A Delsarte–Yudin test of an eigenspace embedding of the Johnson graph J(11, 3) as a ground state of 1/r⁴ on S¹⁰⁹

N = 165 classical particles lie on the unit sphere in ℝ¹¹⁰, and r is the chord between two. The energy E sums 1/r⁴ over all 13530 pairs, and E₀ is its minimum. The candidate is the vertices of the Johnson graph J(11, 3), which is distance-regular with intersection array {24, 14, 6; 1, 4, 9}, projected on the eigenspace −3 of its adjacency matrix and normalized.

Bounds are rounded outwards (lower ones down, upper ones up). Unlike other decimals, differences from a bound (also as percentages) use its printed value.

A vertex has 24, 84, 56 others at graph distances 1, 2, 3. The eigenvalue equation for the inner products t_i at distance i reads 24t₁ = −3, 1 + 9t₁ + 14t₂ = −3t₁, 4t₁ + 14t₂ + 6t₃ = −3t₂, so they are −1/8, 1/28, −1/56. Their squares sum to 3/2 over all vertices, which confirms the dimension 165/(3/2) = 110.

With t = x·y = 1 − r²/2, a pair has f(t) = 1/(2 − 2t)². The zonal polynomials of S¹⁰⁹ are P₁ = t, P₂ = (110t² − 1)/109, P₃ = (112t³ − 3t)/109, P₄ = (4256t⁴ − 224t² + 1)/4033, P₅ = (4408t⁵ − 380t³ + 5t)/4033, … Decimals are calculated from unrounded values, and then rounded.
t | partners n | f | P₂ | P₃ | P₄ | P₅
−1/8 | 24 | 16/81 | 23/3488 | 5/3488 | −187/516224 | −71/16519168
−1/56 | 56 | 784/3249 | −1513/170912 | 83/170912 | 0.00023035 | −2.1604×10⁻⁵
1/28 | 84 | 196/729 | −337/42728 | −5/5341 | 1979/11066552 | 4.0049×10⁻⁵
So E/N = ½ Σ n f = 1791224/87723. The candidate's structure factors S_k = 1 + Σ n P_k are S₁ = 0, S₂ = 0, S₃ = 750/763, S₄ = 1.0192, S₅ = 1.0021, so it's a 2-design. Any configuration's S_k are sums of squares, and for h = Σ c_k P_k,
2E/N = 165c₀ − h(1) + Σ n (f − h) + Σ_(k≥1) c_k S_k.
A bound needs h ≤ f and c₁, c₂, … ≥ 0.

Interpolating f at its own −1/8, −1/8, −1/56, −1/56, 1/28, 1/28 gives Newton coefficients 16/81, 256/729, 422912/789507, 0.7135841, 0.9450585, 1.1927, and h = 0.257121 + 0.5282156 P₁ + 0.8080318 P₂ + 1.074346 P₃ + 1.178092 P₄ + 1.091234 P₅. It proves E₀/N ≥ 18.743, and misses the candidate by (c₃S₃ + c₄S₄ + c₅S₅)/2 ≈ 1.68.

In an ideal 2-design, the 164 partners would have Σt = −1, Σt² = 1/2. Radau quadrature puts them at −1 and the root of 326t + 1, that is at −1, −0.0031, with weights 0.5, 163.5. Let h touch f nearby. The divided differences of f at −1, 0, 0 are
order 0: 1/16, 1/4, 1/4
order 1: 3/16, 1/2
order 2: 5/16
Newton's products expand as
t + 1 = 1 + P₁
(t + 1)t = 1/110 + P₁ + (109/110) P₂
So h = 89/352 + (1/2) P₁ + (109/352) P₂. The slack f − h = (1/16)(t + 1)t²(7 − 5t)/(1 − t)² is nonnegative on [−1, 1). Hence E₀/N ≥ (165c₀ − h(1))/2 = (165 × 89/352 − 17/16)/2, and
20.3281 ≤ E₀/N ≤ 20.4191.

These bounds differ by 0.0910, which is 14% of the 0.667 saved over random positions. Of the slack, 67.9% comes from t = −1/8, 4.1% from t = −1/56 and 28.0% from t = 1/28.

Lower degrees give 20.25 (degree 1, contacts at −0.006).